Gap of a frustration-free condensate with 4 modes

N bosons with annihilators a, b, c, d have the Hamiltonian H/N, where H = 2B₁†B₁ + B₂†B₂ + B₃†B₃ + B₄†B₄ + B₅†B₅ and
B₁ = 2ac − ad
B₂ = 4ac − b²
B₃ = 2bc − bd
B₄ = 4c² − d²
B₅ = 2cd − d²
Bound the least nonzero level Δ as N → ∞.

All bounds are rounded outwards (lower ones down, upper ones up). The percentage width comes from the printed bounds.

H is a sum of positive terms hᵢⱼ, one for each pair of particles. On monomials in the creation operators it acts by differentiation, and is an integer matrix. It conserves n(b) + 2n(c) + 2n(d). Two particles: H = [[24,−4,−8], [−4,2,0], [−4,0,2]] on ac,ad,b²; H = [[4,−2], [−2,1]] on bc,bd; H = [[32,0,−8], [0,4,−4], [−8,−2,4]] on c²,cd,d²; and H = 0 on any other pair. So a pair term has norm at most 34.143.

Upper bounds. A condensate φ on which every B vanishes has zero energy. Move one boson to an eigenvector of the weighted sum of ∇B∇Bᵀ/|φ|². That state is an eigenstate of H/N up to an error of order 1/√N, so each nonzero eigenvalue x is at least Δ. A search for condensates with low x gave these examples. By amplitudes a:b:c:d,
1:0:0:0 has [[0,0,0,0], [0,0,0,0], [0,0,24,−4], [0,0,−4,2]], x²(x² − 26x + 32) = 0, so Δ ≤ 13 − √137 ≤ 1.29531.
0:0:1:2 has [[16,0,0,0], [0,0,0,0], [0,0,80,−40], [0,0,−40,20]]/5, x²(5x − 16)(x − 20) = 0, so Δ ≤ 16/5.
36:12:1:2 has [[16,−96,576,0], [−96,576,−3456,0], [576,−3456,31760,−5512], [0,0,−5512,2756]]/1445, x²(2088025x² − 50731060x + 65306176) = 0, so Δ ≤ 1.364.
1:2:1:2 has [[8,−8,8,0], [−8,8,−8,0], [8,−8,60,−26], [0,0,−26,13]]/5, x²(25x² − 445x + 1144) = 0, so Δ ≤ (89 − √3345)/10 ≤ 3.117.
1:4:4:8 has [[256,−128,64,0], [−128,64,−32,0], [64,−32,1368,−676], [0,0,−676,338]]/97, x²(9409x² − 196522x + 546208) = 0, so Δ ≤ 3.302.

Lower bounds. H² sums products of pair terms that coincide (≥ 0), share one particle (T) or are disjoint (R ≥ 0). If T + tR ≥ κH for n particles and some fixed t, averaging over the n-subsets of N particles gives T + tR(n − 3)/(N − 3) ≥ κH(N − 2)/(n − 2). For large N the left side is at most H², so Δ ≥ κ/(n − 2). For n = 3, κ is the least generalized eigenvalue away from the zero mode. On the classes of connected states on which H acts:
a²c,a²d,ab²: H = [[48,−8,−8], [−8,4,0], [−8,0,2]], T = [[1184,−208,−192], [−208,40,32], [−192,32,32]], κ² − 26κ + 32 = 0, κ = 13 − √137
abc,abd,b³: H = [[28,−6,−24], [−6,3,0], [−4,0,6]], T = [[272,−72,−192], [−72,20,48], [−32,8,24]], 3κ² − 32κ + 16 = 0, κ = (16 − 4√13)/3
ac²,acd,ad²,b²c,b²d: H = [[80,−4,−8,−8,0], [−8,30,−12,0,−8], [−8,−6,8,0,0], [−8,0,0,10,−4], [0,−4,0,−4,4]], T = [[4224,−304,−368,−512,64], [−608,368,−152,64,−64], [−368,−76,72,64,16], [−512,32,64,104,−36], [64,−32,16,−36,18]], 46κ⁴ − 3005κ³ + 28298κ² + 88324κ − 872768 = 0, κ = −5.424
bc²,bcd,bd²: H = [[40,−2,−8], [−4,9,−8], [−8,−4,6]], T = [[544,−72,−64], [−144,72,−36], [−64,−18,34]], (11κ − 60)(κ − 15) = 0, κ = 60/11
c³,c²d,cd²,d³: H = [[96,0,−8,0], [0,40,−4,−24], [−24,−4,12,−12], [0,−8,−4,12]], T = [[6144,0,−576,96], [0,672,−112,−336], [−1728,−112,264,−96], [96,−112,−32,120]], 3κ³ − 270κ² + 5400κ − 28000 = 0, κ = 8.342
That proves nothing.
For n = 4, t = 1, κ is the least generalized eigenvalue away from the zero mode. On the worst classes of connected states on which H acts:
a³c,a³d,a²b²: H = [[72,−12,−8], [−12,6,0], [−12,0,2]], T + R = [[3552,−624,−384], [−624,120,64], [−576,96,64]], κ² − 52κ + 128 = 0, κ = 26 − 2√137
a²bc,a²bd,ab³: H = [[52,−10,−24], [−10,5,0], [−8,0,6]], T + R = [[1728,−352,−768], [−352,80,144], [−256,48,120]], 5κ² − 180κ + 448 = 0, κ = (90 − 2√1465)/5
a²c²,a²cd,a²d²,ab²c,ab²d,b⁴: H = [[128,−8,−8,−8,0,0], [−16,56,−20,0,−8,0], [−8,−10,12,0,0,0], [−16,0,0,34,−8,−48], [0,−8,0,−8,6,0], [0,0,0,−4,0,12]], T + R = [[13120,−1200,−672,−1088,128,384], [−2400,2216,−784,160,−288,0], [−672,−392,240,64,48,0], [−2176,160,128,840,−196,−960], [256,−288,96,−196,98,192], [64,0,0,−80,16,120]], κ = −1.110
abc²,abcd,abd²,b³c,b³d: H = [[88,−6,−8,−24,0], [−12,35,−16,0,−24], [−8,−8,10,0,0], [−8,0,0,18,−6], [0,−4,0,−6,9]], T + R = [[5696,−576,−400,−1920,288], [−1152,828,−364,336,−432], [−400,−182,154,192,96], [−640,56,64,384,−132], [96,−72,32,−132,90]], κ = −2.829
ac³,ac²d,acd²,ad³,b²c²,b²cd,b²d²: H = [[168,−4,−8,0,−8,0,0], [−12,90,−12,−24,0,−8,0], [−24,−12,40,−24,0,0,−8], [0,−8,−8,18,0,0,0], [−12,0,0,0,50,−4,−8], [0,−8,0,0,−8,16,−12], [0,0,−4,0,−8,−6,10]], T + R = [[23424,−864,−1328,288,−1536,64,128], [−2592,6144,−1064,−1440,128,−640,192], [−3984,−1064,1360,−696,256,112,−192], [288,−480,−232,384,0,64,32], [−2304,64,128,0,1488,−212,−144], [192,−640,112,192,−424,314,−176], [192,96,−96,48,−144,−88,124]], κ = −5.184
That proves nothing.

Lower bounds on Δ as n grows. Knabe's version uses only the n-particle gap ε and the pair term's norm, and the other columns are κ/(n − 2):
n | largest matrix | gap ε of H ≥ | Knabe (ε − 34.143)/(n − 2) | t = 0 | t = 1 | t = 100 | seconds
3 | 5 | 3.314 | none | fails (≈ −5.4) | fails (≈ −5.4) | fails (≈ −5.4) | 0.02
4 | 7 | 4.616 | none | fails (≈ −2.8) | fails (≈ −2.6) | fails (≈ −1.0) | 0.02
5 | 9 | 5.914 | none | fails (≈ −1.5) | fails (≈ −1.1) | 0.123 | 0.04
7 | 15 | 8.508 | none | fails (≈ −0.093) | 0.406 | 1.06 | 0.09
10 | 26 | 12.39 | none | 0.741 | 1.29529 | 1.29529 | 0.2
15 | 51 | 18.87 | none | 1.2906 | 1.29529 | 1.29529 | 0.4
25 | 126 | 31.82 | none | 1.29529 | 1.29529 | 1.29529 | 1

So 1.29529 ≤ Δ ≤ 1.29531, a width of 0.0015% of the upper bound. A worst state (uncertified) at n = 25, t = 100 has mean composition 96:<1:<1:4%, against 100:0:0:0% for the best condensate above.